Classical Heisenberg spins on the two-leg ladder, with J₁, J₁′, J₂, J₄ and J₅

The infinite two-leg ladder consists of the integer points (x, y) with y = 0 or 1, with metric R² = x² + y². Each site has a classical unit vector S in three dimensions, and H = Σ J Sᵢ·Sⱼ, counting each pair once, with couplings labelled by symmetry class.

class | R² | example | pairs per site
1 | 1 | (0,0) to (1,0) | 1
1′ | 1 | (0,0) to (0,1) | 1/2
2 | 2 | (0,0) to (1,1) | 1
4 | 5 | (0,0) to (2,1) | 1
5 | 9 | (0,0) to (3,0) | 1

Bound the ground-state energy per site, E₀, for (J₁, J₁′, J₂, J₄, J₅) = (12, 1, 4, 2, 1), (−6, 2, −3, 1, 1), (12, 9, 6, 7, −6) and (−8, 7, 5, −2, −1).

Decimal bounds are rounded outwards (lower ones down, upper ones up). Gaps come from the printed bounds.

The Luttinger–Tisza method relaxes |S| = 1 on every site to ⟨|S|²⟩ = 1 on average. The energy is then a quadratic form in Fourier modes, so E₀ ≥ min λ(k), where λ is the lowest eigenvalue of Λ = ½ Σ J e^(ik·r), summed over the separations r from one sublattice to another. Here k·r = ux, and the sublattices are those of (0,0) and (0,1). The nonzero upper entries are
Λ₁₁ = Λ₂₂ = J₁ cos u + J₅ cos 3u
Λ₁₂ = (1/2)J₁′ + J₂ cos u + J₄ cos 2u

Symmetric points of the zone, with some exact eigenvalues, are:
k₁ = 0°: (2J₁ − J₁′ − 2J₂ − 2J₄ + 2J₅)/2, (2J₁ + J₁′ + 2J₂ + 2J₄ + 2J₅)/2
k₂ = 180°: (2J₂ − 2J₁ − J₁′ − 2J₄ − 2J₅)/2, (J₁′ + 2J₄ − 2J₁ − 2J₂ − 2J₅)/2

For (12, 1, 4, 2, 1), in terms of each class's mean C = ⟨Sᵢ·Sⱼ⟩, the energy per site is E = 12C₁ + (1/2)C₁′ + 4C₂ + 2C₄ + C₅ ≥ −39/2. A squared sum of the spins a, b, c, … of a cluster is never negative, and averaging it over the cluster's symmetry images constrains these means. Brackets give the classes of its pairs. Elaborate squares can do better than simple ones, but are listed only where they match the best bound from λ.
On the right triangle a (0,0), b (1,0), c (0,1) [ab in class 1; ac in 1′; bc in 2], ⟨|a + 2b + c|²⟩ = 6 + 4C₁ + 2C₁′ + 4C₂, so L₁ = 3 + 2C₁ + C₁′ + 2C₂ ≥ 0.
On the triangle a (0,0), b (1,0), c (2,1) [ab in 1; bc in 2; ac in 4], ⟨|2a + 3b + c|²⟩ = 14 + 12C₁ + 6C₂ + 4C₄, so L₂ = 7 + 6C₁ + 3C₂ + 2C₄ ≥ 0. So E + 29/2 = (1/2)L₁ + L₂ + 5(1 + C₁) + (1 + C₅) ≥ 0.
In floating point, λ = 13/2, −29/2 at the symmetric points. The least found is −29/2, at k₂.
Collinear spins at azimuth k·r + φ on the site at r (one φ for each sublattice), with k = 180°, φ = (0°, 0°), all at polar angle 90° (as whenever none is given), have C = (−1, 1, −1, 1, −1) and E = −29/2. So E₀ = −29/2. Relative to the size of the upper bound, the gaps were 34% (bonds) and 0 (squares). The lower bound used only ⟨|S|²⟩ = 1, so it holds for every mode. The uniform mode has eigenvalue 39/2, so at magnetization M, E ≥ −29/2 + 34M², and a field h ≥ 68, which adds −hM, saturates the spins.

For (−6, 2, −3, 1, 1), E = −6C₁ + C₁′ − 3C₂ + C₄ + C₅ ≥ −12.
On the parallelogram a (−1,0), b (0,0), c (0,1), d (1,1) [ab, cd in 1; bc in 1′; ac, bd in 2; ad in 4], ⟨|b + c − a − d|²⟩ = 4 − 4C₁ + 2C₁′ − 4C₂ + 2C₄, so L₃ = 2 − 2C₁ + C₁′ − 2C₂ + C₄ ≥ 0.
On (0,0), (3,0), (1,1) [ac in 2; bc in 4; ab in 5], L₄ = ⟨|a + b − c|²⟩ = 3 − 2C₂ − 2C₄ + 2C₅ ≥ 0.
On the square a (0,0), b (1,0), c (0,1), d (1,1) [ab, cd in 1; ac, bd in 1′; ad, bc in 2], ⟨|a − b − c + d|²⟩ = 4 − 4C₁ − 4C₁′ + 4C₂, so L₅ = 1 − C₁ − C₁′ + C₂ ≥ 0. So E + 29/4 = (3/2)L₃ + (1/4)L₄ + (1/2)L₅ + (5/2)(1 − C₁) + (1/2)(1 + C₅) ≥ 0.
Here λ = −6, 0 at the symmetric points. The least found is −6.2986, at k = 32.1°. A grid of N steps along each reciprocal period misses at most B(2π/N)²/8, where B sums bounds on Λ's second derivatives in those phases. With B = 22, the grids N = 8, 64, 8192 (refined only where needed, in interval arithmetic) have the least λ = −6.0711, −6.2956, −6.2986, and so prove E₀ ≥ −7.8, −6.323, −6.2987.
Coplanar spins with k = 32.1°, φ = (0°, 0°) have C = (0.847122, 1, 0.847122, 0.435231, −0.109734) and E ≤ −6.2986. So −6.2987 ≤ E₀ ≤ −6.2986. The gaps were 91% (bonds), 15% (squares) and 0.0016% (Luttinger–Tisza, all from the grid and rounding).

For (12, 9, 6, 7, −6), E = 12C₁ + (9/2)C₁′ + 6C₂ + 7C₄ − 6C₅ ≥ −71/2.
On the sites of L₅, ⟨|a + b + c + d|²⟩ = 4 + 4C₁ + 4C₁′ + 4C₂, so L₆ = 1 + C₁ + C₁′ + C₂ ≥ 0.
On the sites of L₃, ⟨|a + b + c + d|²⟩ = 4 + 4C₁ + 2C₁′ + 4C₂ + 2C₄, so L₇ = 2 + 2C₁ + C₁′ + 2C₂ + C₄ ≥ 0.
On the sites of L₄, L₈ = ⟨|b + c − a|²⟩ = 3 − 2C₂ + 2C₄ − 2C₅ ≥ 0. So E + 155/8 = (1/4)L₆ + (17/4)L₇ + (11/8)L₈ + (13/4)(1 + C₁) + (13/4)(1 − C₅) ≥ 0.
Here λ = −23/2, −23/2 at the symmetric points. The least found is −14.0785, at k = 122.6°. With B = 100, the grids N = 8, 64, 8192 have the least λ = −12.9853, −14.0638, −14.0785, and so prove E₀ ≥ −20.7, −14.19, −14.0786.
Coplanar spins with k = 122.6°, φ = (0°, 0°) have C = (−0.53877, 1, −0.53877, −0.41945, 0.99075) and E ≤ −14.0785. So −14.0786 ≤ E₀ ≤ −14.0785. The gaps were 152% (bonds), 38% (squares) and 0.00071% (Luttinger–Tisza, all from the grid and rounding).

For (−8, 7, 5, −2, −1), E = −8C₁ + (7/2)C₁′ + 5C₂ − 2C₄ − C₅ ≥ −39/2.
On the sites of L₂, ⟨|2b + c − a|²⟩ = 6 − 4C₁ + 4C₂ − 2C₄, so L₉ = 3 − 2C₁ + 2C₂ − C₄ ≥ 0. So E + 31/2 = 2L₉ + 4(1 − C₁) + (7/2)(1 + C₁′) + (1 + C₂) + (1 − C₅) ≥ 0.
Here λ = −31/2, 11/2 at the symmetric points. The least found is −31/2, at k₁.
Collinear spins with k = 0°, φ = (0°, 180°) have C = (1, −1, −1, −1, 1) and E = −31/2. So E₀ = −31/2. The gaps were 26% (bonds) and 0 (squares).